A polyomino of 13 squares in the magnetic field B = 1.5

· ■ ■ ■ ·
■ ■ ■ ■ ■
■ ■ ■ ■ ·
■ · · · ·

These unit squares have the origin at the picture's lower left corner. Bound the lowest eigenvalue λ₁ of the continuum (−i∇ − A)², with curl A = B and hard walls.

Bounds, including that on |A|, are rounded outwards (lower ones down, upper ones up). Percentages come from the printed bounds.

The flux is 1.5×13/2π = 3.10 quanta. Take A = B(0.1x − 0.6y + 1.1, 0.4x − 0.1y − 0.6).

hull corner | A/B | squared
(4, 4) | (−0.9, 0.6) | 1.17
(1, 4) | (−1.2, −0.6) | 1.8
(0, 3) | (−0.7, −0.9) | 1.3
(0, 0) | (1.1, −0.6) | 1.57
(1, 0) | (1.2, −0.2) | 1.48
(4, 1) | (0.9, 0.9) | 1.62
(5, 2) | (0.4, 1.2) | 1.6
(5, 3) | (−0.2, 1.1) | 1.25

So |A| ≤ 1.35B, and by the triangle inequality no √λₙ moves faster than 1.35 per unit of B. If the bound so carried for level n exceeds Ritz value n − 1, Lehmann–Goerisch restores tight lower bounds below n. Each step thus spends at least one level. At B = 0, where Lehmann–Goerisch starts the chain from Liu's bound on a higher level, 1.8859 ≤ λ₁ ≤ 1.8861. Each row carries one bound to the next field, checks it against the Ritz value below it, and encloses λ₁ there.

at the old B | new B | carried bound | Ritz | λ₁
λ₂₁ ≥ 26.91 | 0.12 | (√26.91 − 0.162)² ≥ 25.25 | λ₂₀ ≤ 25.05 | 1.888 to 1.889
λ₂₀ ≥ 24.95 | 0.17 | (√24.95 − 0.0675)² ≥ 24.28 | λ₁₉ ≤ 24.00 | 1.890 to 1.891
λ₁₈ ≥ 23.49 | 0.32 | (√23.49 − 0.2025)² ≥ 21.56 | λ₁₇ ≤ 21.40 | 1.902 to 1.904
λ₁₇ ≥ 21.28 | 0.35 | (√21.28 − 0.0405)² ≥ 20.90 | λ₁₆ ≤ 20.78 | 1.906 to 1.907
λ₁₆ ≥ 20.63 | 0.46 | (√20.63 − 0.1485)² ≥ 19.30 | λ₁₅ ≤ 19.16 | 1.921 to 1.922
λ₁₅ ≥ 19.10 | 0.48 | (√19.10 − 0.027)² ≥ 18.86 | λ₁₄ ≤ 18.68 | 1.924 to 1.925
λ₁₄ ≥ 18.61 | 0.55 | (√18.61 − 0.0945)² ≥ 17.80 | λ₁₃ ≤ 17.73 | 1.936 to 1.937
λ₁₃ ≥ 17.61 | 0.66 | (√17.61 − 0.1485)² ≥ 16.38 | λ₁₂ ≤ 16.31 | 1.958 to 1.959
λ₁₂ ≥ 16.22 | 0.77 | (√16.22 − 0.1485)² ≥ 15.04 | λ₁₁ ≤ 14.90 | 1.984 to 1.985
λ₁₁ ≥ 14.86 | 0.85 | (√14.86 − 0.108)² ≥ 14.03 | λ₁₀ ≤ 13.88 | 2.005 to 2.006
λ₁₀ ≥ 13.81 | 0.95 | (√13.81 − 0.135)² ≥ 12.82 | λ₉ ≤ 12.74 | 2.034 to 2.035
λ₉ ≥ 12.65 | 1.06 | (√12.65 − 0.1485)² ≥ 11.61 | λ₈ ≤ 11.51 | 2.070 to 2.071
λ₈ ≥ 11.49 | 1.13 | (√11.49 − 0.0945)² ≥ 10.85 | λ₇ ≤ 10.72 | 2.095 to 2.096
λ₇ ≥ 10.63 | 1.2 | (√10.63 − 0.0945)² ≥ 10.02 | λ₆ ≤ 9.922 | 2.121 to 2.122
λ₆ ≥ 9.829 | 1.46 | (√9.829 − 0.351)² ≥ 7.751 | λ₅ ≤ 7.676 | 2.231 to 2.232
λ₅ ≥ 7.622 | 1.5 | (√7.622 − 0.054)² ≥ 7.326 | λ₄ ≤ 7.020 | 2.25048 to 2.25064

After 16 steps with 1766 quintic functions (5.6 s), 2.25048 ≤ λ₁ ≤ 2.25064, a width of 0.044% of the magnetic shift, which is about 2.25064 − 1.8859 = 0.36474. Also 3.606 ≤ λ₂ ≤ 3.608 and 5.331 ≤ λ₃ ≤ 5.333. The Landau bound λ₁ ≥ B reaches 67% of λ₁, and the diamagnetic bound, which is the field-free 1.8859, reaches 84%. Uncertified, the field-free state has the position covariance C ≈ [0.471, 0.054; 0.054, 0.288], so its shift B² det C/tr C ≈ 0.393 in the best linear gauge is 1.08 times the true one.